Pairing of 24 active neutrons in the orbits above ²⁰⁸Pb: quasi-spin bounds

Above a frozen core, the model keeps four levels (g9/2, i11/2, j15/2, d5/2) at ε = 0, 0.8, 1.4, 1.6 MeV, with room for Ω = 5, 6, 8, 3 time-reversed pairs. All 24 neutrons are paired (seniority 0). With p_j pairs in level j, and S₊ = Σ S_j₊ creating a pair in any state,
H = 1.6 p₂ + 2.8 p₃ + 3.2 p₄ − G S₊S₋, G = 0.1 MeV.
Bound the lowest energy E in this sector.

Bounds are rounded outwards (lower ones down, upper ones up), and the terms that go into them to the safe side. Gaps come from the printed numbers, unless stated otherwise.

The levels are quasi-spins 5/2, 3, 4, 3/2, with S_j₊S_j₋ = p_j(Ω_j − p_j + 1). The Fermi sea p = (5, 6, 1, 0) gives E ≤ 12.4 − 0.1·(5·1 + 6·1 + 1·8) = 10.5. The total quasi-spin is ≤ 11, so its Casimir gives S₊S₋ ≤ 12·11 = 132 and E ≥ 12.4 − 0.1·132 = −0.8. The state φ that attains 132 fills each level to 6/11, and has energy (6/11)·41.6 − 13.2 ≤ 9.50.

Schur complement. The state φ draws 12 of 22 places without replacement, so its energy variance is (12·10/21)·[108.8/22 − (41.6/22)²] ≤ 7.829. Orthogonal to φ the quasi-spin is ≤ 10, so S₊S₋ ≤ 11·10 and H ≥ 12.4 − 0.1·110 = 1.4. With φ's energy rounded down, the lower root of (9.49 − E)(1.4 − E) = 7.829 gives E ≥ 0.52.

Pair vibrations (RPA). Close the lowest two levels, with eleven pairs and energy 9.6. Let b = S_j₋/√Ω_j above and S_j₊/√Ω_j below. Then b†b is at most the number of excitations and [b, b†] ≤ 1, so Bogoliubov's sum of squares for true bosons, if stable, still bounds H from below. Give the bosons the coupling 0.034, and bound the other 0.066 of G by the Casimir. The modes solve
5/z + 6/(z − 1.6) + 8/(2.8 − z) + 3/(3.2 − z) = 1/0.034.
At z = 2.266 the left side is at most 2.207 + 9.010 + 14.982 + 3.212 < 1/0.034, so this chemical potential is stable, and the roots below that are ≤ 0.17 and 2.028. Their shifts from the closed levels give the zero-point energy, and the extra pair counts at the chemical potential, so E ≥ 9.6 + 2.266 − (0.17 − 0) − (2.028 − 1.6) − 0.066·132 ≥ 2.55.

Two-level pieces. Write H as a sum of three pieces, each with one step of the spectrum and a share of G, so that E is at least the sum of their minima. With q pairs above level k, a piece is tridiagonal in q, for two quasi-spins that Perron–Frobenius makes maximal.
k | piece | quasi-spins | q | lowest ≥
1 | 1.6 q − 0.038 S₊S₋ | 5/2, 17/2 | 7 to 12 | 7.689
2 | 1.2 q − 0.057 S₊S₋ | 11/2, 11/2 | 1 to 11 | −1.966
3 | 0.4 q − 0.005 S₊S₋ | 19/2, 3/2 | 0 to 3 | −0.500
Piece 1 has diagonal (8.084, 9.456, 10.98, 12.656, 14.484, 16.464) and off-diagonal −0.038·(20, √648, √720, √616, √360). Shifted by −7.689, its pivots are 0.395, 0.305, 0.220, 0.247, 3.20, 8.6 > 0.
Piece 3 has diagonal (−0.48, −0.11, 0.28, 0.69) and off-diagonal −0.005·(√288, √396, √300). Shifted by 0.500, its pivots are 0.0200, 0.0300, 0.450, 1.2 > 0.
Summing all three, E ≥ 5.22.

Barta. No off-diagonal element of H is positive, so E is at least the least local energy Hψ/ψ of any ψ > 0. With the amplitude Π x_j^p_j on each placement of the 12 pairs, Hψ/ψ = Σ 2ε_j p_j − G[12 + (Σ p_j/x_j)(Σ (Ω_j − p_j) x_j)]. For x = 1, 0.72, 0.39, 0.33, the five lowest of the 144 fillings p and the highest are
(5, 0, 4, 3): 20.8 − 0.1·(12 + 24.348·5.88) ≥ 5.28
(5, 6, 1, 0): 12.4 − 0.1·(12 + 15.898·3.72) ≥ 5.28
(5, 0, 5, 2): 20.4 − 0.1·(12 + 23.882·5.82) ≥ 5.30
(5, 0, 6, 1): 20 − 0.1·(12 + 23.415·5.76) ≥ 5.31
(5, 0, 7, 0): 19.6 − 0.1·(12 + 22.949·5.7) ≥ 5.31
(0, 6, 6, 0): 26.4 − 0.1·(12 + 23.718·6.77) ≥ 9.14
So E ≥ 5.28.

The projected BCS state (S₁₊ + 0.53 S₂₊ + 0.29 S₃₊ + 0.24 S₄₊)¹²|0⟩/12! has a squared norm of about 0.0341, the t¹² coefficient of (1 + t)⁵ (1 + 0.2809 t)⁶ (1 + 0.0841 t)⁸ (1 + 0.0576 t)³. It has ⟨p⟩ ≈ 4.40, 3.97, 2.82, 0.805 and, from unrounded values, Σ 2ε_j⟨p_j⟩ ≤ 16.8374 and ⟨S₊S₋⟩ ≥ 105.56709, so E ≤ 16.8374 − 0.1·105.56709 ≤ 6.2807. Barta's least and greatest local energies Hψ/ψ for a converged ψ > 0 (144 components, 20 ms) give 6.2752 ≤ E ≤ 6.2753, with ⟨p⟩ ≈ 4.41, 4.00, 2.80, 0.795. That upper bound is a gain of 4.2247 MeV on the sea, of which this projected state misses 0.13%.

The column G = 0.1 gives the gap from each lower bound above to 6.2753, as a share of that gain. The other two use their own gains, and retuned, unrounded bounds.
method | G = 0.025 | G = 0.1 | G = 0.4 | time
Casimir | 2003% | 167% | 26% | <1 ms
Schur | 2149% | 136% | 7.7% | <1 ms
bosons | 25% | 88% | 17% | 60 ms
two-level pieces | 97% | 25% | 1.1% | 30 ms
Barta | 225% | 24% | 1.2% | 30 ms